Spin conditions in density-matrix bounds: HSN⁻, (9e, 7o)

The model geometry is Cs, with these bond lengths in Å: N–S 1.58; S–H 1.52. Angle: H–S–N 114°. H is the Coulomb Hamiltonian of 9 electrons in the 7 natural orbitals of a ²A″ CASSCF/cc-pVTZ solution, with 8 inner orbitals (7 a′, 1 a″) kept full. This finite model is defined by its integrals in double precision, and its lower bounds say nothing about the continuum.

Orbitals (Cs labels; main atomic weights):
1 (a′): σ(S–H); S 3p 54%, H 1s 40%
2 (a″): π(N–S); S 3p 83%, N 2p 17%
3 (a′): σ(N–S); N 2p 54%, S 3p 43%
4 (a′): nonbonding; N 2p 74%, H 1s 16%
5 (a″): π*(N–S); N 2p 79%, S 3p 17%
6 (a′): σ*(S–H); S 3p 32%, H 1s 28%, N 2p 22%, non-valence 13%
7 (a′): σ*(N–S); S 3p 42%, N 2p 34%

The determinant Φ with occupations |2222100⟩ and unpaired spins up lies at −452.4850 hartree. E is H's lowest doublet eigenvalue, in millihartree (mEh) from there, and −E will be called the correlation energy. How much does each way of imposing the spin tighten the lower bound, and can the bounds order the doublet and the quartet of this H?

Energy bounds are rounded outwards (lower ones down, upper ones up). The gaps and percentages that follow come from the printed numbers.

⟨H⟩ is linear in the one- and two-electron density matrices (the moments), so its minimum under conditions that every state obeys is a lower bound, here certified in interval arithmetic. The minimizing moments are called the optimum. With annihilators a, occupations n = a†a and their total N, ⟨B†B⟩ ≥ 0 for any linear combination B of monomials aa (D), a†a† (Q) or a†a (G). For aaa (T1) or a†aa (T2), the three-electron terms cancel in ⟨B†B + BB†⟩ ≥ 0. T2′ is ⟨B†B + CC†⟩ ≥ 0, where C is of type a†aa and B adds single annihilators to it.

Full CI (240 ²A″ functions) gives a state Ψ with the leading weights |2222100⟩ 0.945, |2220120⟩ 0.015, |2211111⟩ 0.011, |2121210⟩ 0.0076, |2202102⟩ 0.0064, |2112201⟩ 0.0052 and occupations 1.994, 1.985, 1.967, 1.945, 1.014, 0.061, 0.034. Ψ proves E ≤ −73.054 and is numerically exact, so a lower bound's gap to that is its own slack. The lowest quartet (⁴A″, led by |2221110⟩ 0.912, |2212110⟩ 0.022) is at most 167.996 and the lowest sextet (⁶A′, led by |2121111⟩ 0.949, |2112111⟩ 0.040) is at most 622.1.

With only ⟨X(N − 9)⟩ = 0, for X = 1 or a†a, every spin is admitted. ⟨X(S_z − 1/2)⟩ = 0 admits every S ≥ 1/2. ⟨S²⟩ = 3/4 can also be put on spin-averaged moments. One can also fix ⟨S²⟩ together with any S_z of the doublet. In the top component, S_z = 1/2, which is Ψ's and has 5 ↑ and 4 ↓ electrons, ⟨S₋S₊⟩ = 3/4 − 1/2×3/2 = 0, so ⟨XS₊⟩ = 0 as well.

Lower bounds on E, with gaps over the correlation energy (– was not run):
imposed | moments | DQG | DQG+T1 | DQG+T1+T2′ | seconds | ⟨S²⟩ at DQG
no spin | 365 | −80.38 (10%) | −78.08 (6.9%) | −73.640 (0.80%) | 0.2/0.3/2.5 | 0.73
S², averaged | 365 | −80.13 (9.7%) | −77.60 (6.2%) | −73.640 (0.80%) | 0.2/0.3/2.1 | 0.75
S_z = 1/2 alone | 923 | −77.06 (5.5%) | −75.79 (3.7%) | – | 1.2/1.9 | 0.75
S², S_z = 1/2, S₊ | 923 | −77.00 (5.4%) | −75.76 (3.7%) | −73.409 (0.49%) | 1.0/1.8/12 | 0.75

The top component closes 44% of the averaged DQG gap. In a true doublet, the projection theorem gives that component's n↑, n↓ = n/2 ± 2/3 ⟨s·S⟩ for an orbital with occupation n and spin s. At the DQG optima (uncertified):
orbital | n↑, n↓ in Ψ | top component | averaged n | averaged ⟨s·S⟩ | implied n↑, n↓
1 | 0.997, 0.997 | 0.996, 0.996 | 1.991 | 0.001 | 0.996, 0.995
2 | 0.999, 0.986 | 0.999, 0.983 | 1.983 | 0.006 | 0.996, 0.988
3 | 0.983, 0.984 | 0.982, 0.982 | 1.961 | 0.005 | 0.984, 0.977
4 | 0.973, 0.972 | 0.970, 0.968 | 1.929 | 0.009 | 0.971, 0.959
5 | 0.998, 0.016 | 0.997, 0.023 | 1.031 | 0.734 | 1.005, 0.026
6 | 0.031, 0.029 | 0.036, 0.030 | 0.064 | −0.003 | 0.030, 0.034
7 | 0.018, 0.016 | 0.020, 0.018 | 0.041 | −0.002 | 0.019, 0.022
No doublet has n₅↑ = 1.005.

Even in the top component, the DQG optimum violates T1, for example on orbitals 2 [π(N–S)], 3 [σ(N–S)], 5 [π*(N–S)] and 7 [σ*(N–S)]. Take B₁ = a₅↑a₃↓a₂↓ and B₂ = a₇↑a₅↓a₂↓ (braces are anticommutators).
rounded mean of | Ψ | DQG
{B₁†, B₁} = n₂↓n₃↓n₅↑ + (1−n₂↓)(1−n₃↓)(1−n₅↑) = 1 − n₂↓ − n₃↓ − n₅↑ + n₂↓n₃↓ + n₂↓n₅↑ + n₃↓n₅↑ | 0.9705 | 0.9669
{B₂†, B₂} = n₂↓n₅↓n₇↑ + (1−n₂↓)(1−n₅↓)(1−n₇↑) | 0.0009 | −0.0004
{B₁†, B₂} = [n₂↓ + (1−n₂↓)]a†₃↓a†₅↑a₇↑a₅↓ = a†₃↓a†₅↑a₇↑a₅↓ | −0.0242 | −0.0297
The last column's −0.0004 for B₂ is already impossible, and the cross term makes it worse. For B = B₁ + 19B₂, ⟨B†B + BB†⟩ = 0.9669 − 361×0.0004 − 38×0.0297 = −0.3061, against 0.3758 in Ψ. Alone, this 2×2 block gains next to nothing.

There too, the DQG optimum violates T2, for example on orbitals 3 [σ(N–S)], 4 [nonbonding], 6 [σ*(S–H)] and 7 [σ*(N–S)]. Take B₁ = a†₇↑a₇↓a₃↓ and B₂ = a†₇↑a₆↓a₄↓.
rounded mean of | Ψ | DQG
{B₁†, B₁} = n₃↓(1−n₇↑)n₇↓ + (1−n₃↓)n₇↑(1−n₇↓) = n₇↑ − n₃↓n₇↑ + n₃↓n₇↓ − n₇↑n₇↓ | 0.0013 | 0.0001
{B₂†, B₂} = n₄↓n₆↓(1−n₇↑) + (1−n₄↓)(1−n₆↓)n₇↑ | 0.0031 | −0.0001
{B₁†, B₂} = [(1−n₇↑) + n₇↑]a†₃↓a†₇↓a₆↓a₄↓ = a†₃↓a†₇↓a₆↓a₄↓ | −0.0005 | −0.0011
The last column's −0.0001 for B₂ is already impossible, and the cross term makes it worse. For B = B₁ + B₂, ⟨B†B + BB†⟩ = 0.0001 − 0.0001 − 2×0.0011 = −0.0022, against 0.0034 in Ψ. Alone, this 2×2 block gives E ≥ −76.96, closing 1.0% of the gap.

With averaged moments, the DQG optimum violates T1, for example on orbitals 5 [π*(N–S)] and 7 [σ*(N–S)]. For B = a₇↑a₅↓a₅↑, {B†, B} = n₅↑n₅↓n₇↑ + (1−n₅↑)(1−n₅↓)(1−n₇↑) = 1 − n₅↑ − n₅↓ − n₇↑ + n₅↑n₅↓ + n₅↑n₇↑ + n₅↓n₇↑ has the mean 0.003 in the averaged Ψ, but −0.003 in that optimum.

The quartet is bounded with averaged moments and ⟨S²⟩ = 15/4. With the top component's bounds and the two trial energies, that encloses its height above the doublet.
conditions | quartet ≥ | at least | at most
DQG | 154.54 | 154.54 − (−73.054) = 227.594 | 167.996 − (−77.00) = 244.996
DQG+T1 | 162.99 | 162.99 − (−73.054) = 236.044 | 167.996 − (−75.76) = 243.756
DQG+T1+T2′ | 165.54 | 165.54 − (−73.054) = 238.594 | 167.996 − (−73.409) = 241.405
DQG proves that the doublet is the lower of the two in these orbitals, and the last rung pins the splitting to a width of 2.811, or 1.2% of the trial energies' difference.